Moment bounds for a linear bridge between two e_g¹ ions

The cluster has five orbitals and four electrons, with model parameters in eV:
- ions A and B: orbitals z² and x²−y² at ε = 2.4; U = 4, J = 0.8
- ligand L: orbital z at ε = 0; no interaction
Each atom has Σ εᵢnᵢ + U Σ nᵢ↑nᵢ↓, plus Kanamori's (U − 5J/2)nᵢnⱼ − 2J Sᵢ·Sⱼ + J(c†ᵢ↑c†ᵢ↓cⱼ↓cⱼ↑ + h.c.) for each pair of its orbitals. The hopping −t Σσ (c†ᵢσ cⱼσ + h.c.) has t = 0.6 for A(z²)–L(z) and B(z²)–L(z).

E(S) is this finite model's lowest energy with total spin S, measured from 4.8 eV, the rounded minimum without hopping. Do high-degree operators on single atoms or bilinears between atoms give the better lower bound?

Bounds are rounded outwards (lower ones down, upper ones up). Gaps and percentages come from the printed numbers, and those marked ≤ are rounded up.

Writing n(s) for n electrons with spin s, the interacting atoms have these lowest energies at and near their fillings:
- A and B: 0(0) at 0; 1(1/2) at 2.4; 2(0) at 8; 2(1) at 6.4

Without hopping, a lowest state has 1(1/2) on A, 2(0) on L and 1(1/2) on B, at 2.4 + 2.4. With it, numerical eigenvectors give E(0) ≤ −0.32040, E(1) ≤ −0.32018 and E(2) ≤ 3.8275. For certified lower bounds we minimize ⟨H⟩ over symmetric moments that make ⟨X†Y⟩ positive semidefinite for X and Y in one list for the whole cluster, in a state annihilated by Σnᵢ − 4, by the total Sᶻ − S and S⁺, and by operators that lead to an impossible sector. The list always has 1, c, c† and the bilinears within each atom.

One route adds the bilinears between atoms, which gives the D, Q and G conditions. The other makes each interacting atom's density matrix positive, and adds the spin-½ parts of its cubic operators c†cc and quintic ones c†c†ccc, with adjoints, in which just one orbital, a hopping one, appears an odd number of times. For example, with A's orbitals numbered in order, the commutator of c₁↑ with that atom's energy is 2.4c₁↑ + 4n₁↓c₁↑ + 1.6n₂↑c₁↑ + 2.4n₂↓c₁↑ − 0.8S⁻₂c₁↓ + 0.8c†₁↓c₂↓c₂↑. Spin dressing adds Sᶻc↑ + S⁻c↓, with an ion's spin and another atom's hopping electron.

constraints | moments for each S | seconds | E(0) ≥ | E(1) ≥ | gap/|E(0)|
atomic density matrices | 29, 52 | 0.1 | −0.3452 | −0.3452 | 7.7%
those + cubic | 47, 88 | 0.2 | −0.3246 | −0.32027 | 1.3%
those + cubic + quintic | 81, 156 | 0.4 | −0.32095 | −0.32024 | 0.17%
DQG | 44, 91 | 0.2 | −0.32086 | −0.32020 | 0.14%
DQG + atomic density matrices | 47, 96 | 0.2 | −0.32085 | −0.32019 | 0.14%
both routes | 91, 184 | 0.5 | −0.32043 | −0.32019 | ≤0.01%
both + spin dressing | 111, 229 | 0.8 | −0.32042 | −0.32019 | ≤0.01%

For the singlet, which hopping takes down to −0.320 eV, both routes end within 1 meV. These are some uncertified optimal moments for S = 0, each rounded on its own, where a hop is Σσ (c†c + h.c.).

mean of | first row | with cubic | DQG | last row | trial state, symmetrized
electrons in A(z²) | 0.495 | 0.071 | 0.035 | 0.035 | 0.035
electrons in A(x²−y²) | 0.545 | 0.965 | 1.000 | 1.000 | 1.000
electrons in L(z) | 1.921 | 1.929 | 1.930 | 1.931 | 1.931
spin squared on A | 0.800 | 0.786 | 0.783 | 0.783 | 0.783
hop A(z²)–L(z) | 0.552 | 0.522 | 0.514 | 0.513 | 0.513
spin product of A and B | −0.782 | −0.770 | −0.758 | −0.758 | −0.758

Scaling every hopping changes the comparison as follows.

S | factor | E(S) ≤ | with cubic | gap | DQG | gap
0 | 0.25 | −0.020833 | −0.020910 | 0.37% | −0.020838 | ≤0.03%
0 | 0.5 | −0.082642 | −0.08324 | 0.72% | −0.082682 | ≤0.05%
0 | 2 | −1.1586 | −1.1822 | 2.0% | −1.1613 | 0.23%
0 | 4 | −3.6412 | −3.7209 | 2.2% | −3.6481 | 0.19%
1 | 0.25 | −0.020832 | −0.020833 | ≤0.01% | −0.020834 | ≤0.01%
1 | 0.5 | −0.082626 | −0.082630 | ≤0.01% | −0.082628 | ≤0.01%
1 | 2 | −1.15677 | −1.1583 | 0.13% | −1.15678 | ≤0.01%
1 | 4 | −3.63420 | −3.6440 | 0.27% | −3.63421 | ≤0.01%